Building the Kantorovich potential of three electrons on 6 sites of a diamond lattice

A finite lattice model has three electrons, at most one per site. With coordinates in units of 1/√3, the sites are A (4,0,0), B (3,1,1), C (3,5,1), D (0,2,2), E (2,4,2), F (3,3,3). The Coulomb pair energy 60/r is rounded to w = 60, 37, 31, 26, 24, 21, 20 at squared distances r² = 1, 8/3, 11/3, 16/3, 19/3, 8, 9. The mean occupations are ρ = A 0.4, B 0.6, C 0.4, D 0.4, E 0.6, F 0.6. A plan is a mixture of configurations (lists of occupied sites) with these means, and V is the least mean repulsion of any plan. No quantum state with these occupations has less.

The pair energies are
   B  C  D  E  F
A 60 20 21 21 24
B    26 31 31 37
C       24 60 37
D          37 31
E             60

Given any potential u on the sites, call a configuration's repulsion minus its sum of u its net energy. If c is the lowest of the 20 net energies, averaging gives V ≥ c + Σ u_i ρ_i. Start from the Hartree potential Σ_{j≠i} w_ij ρ_j, rounded: u = A 79, B 88, C 91, D 77, E 102, F 95. The lowest is ACF, with c = 81 − 79 − 91 − 95 = −184, so V ≥ −184 + 269.8 = 85.8.

If every lowest configuration has at most k electrons in a set S, but ρ(S) > k, raising u on S by δ gains δ(ρ(S) − k), until a fuller configuration ties. Each step scans many sets for an S with a large gain. It lists the configurations that are lowest, then one that ties with them soonest and its present net energy.
1. S = BEF has ρ = 1.8 but gets 1 from ACF. BCF has 2 there, at 100 − 88 − 91 − 95 = −174, so δ = 10. Now u = (79, 98, 91, 77, 112, 105), c = −194, V ≥ 93.8.
2. S = D has ρ = 0.4 but gets none from ACF, BCF. ADE has 1 there, at 79 − 79 − 77 − 112 = −189, so δ = 5. Now u = (79, 98, 91, 82, 112, 105), c = −194, V ≥ 95.8.
3. S = EF has ρ = 1.2 but gets 1 from ACF, ADE, BCF. AEF has 2 there, at 105 − 79 − 112 − 105 = −191, so δ = 3. Now u = (79, 98, 91, 82, 115, 108), c = −197, V ≥ 96.4.
4. S = BE has ρ = 1.2 but gets at most 1 from ACF, ADE, AEF, BCF. BDE has 2 there, at 99 − 98 − 82 − 115 = −196, so δ = 1. Now u = (79, 99, 91, 82, 116, 108), c = −198, V ≥ 96.6.

The lowest configurations can now be mixed into ρ, and such a plan attains the bound:
probability | configuration | repulsion | sum of u
0.4 | BCF | 26 + 37 + 37 = 100 | 298
0.2 | ADE | 21 + 21 + 37 = 79 | 277
0.2 | AEF | 21 + 24 + 60 = 105 | 303
0.2 | BDE | 31 + 31 + 37 = 99 | 297
Hence V = 0.4·100 + 0.2·79 + 0.2·105 + 0.2·99 = 96.6, which is 38.36 below the mean field, Σ_{i<j} w_ij ρ_i ρ_j = 134.96. Relative to that 38.36, the gap was 28% initially, 7.3% after step 1, 2.1% after step 2 and 0.52% after step 3.

Since c doesn't depend on ρ, the same u is a tangent bound for every other density:
charge moved | tangent bound | exact | an optimal plan
0.2 from C to E | 96.6 + 0.2·25 = 101.6 | 101.6 | 0.4 AEF + 0.4 BDE + 0.2 BCF
0.2 from D to A | 96.6 − 0.2·3 = 96 | 99.2 | 0.4 BCF + 0.2 ABE + 0.2 ADE + 0.2 AEF
0.4 from A to F | 96.6 + 0.4·29 = 108.2 | 113.6 | 0.6 BEF + 0.4 CDF
0.6 from E to A | 96.6 − 0.6·37 = 74.4 | 97 | 0.4 ABC + 0.4 ADF + 0.2 ABF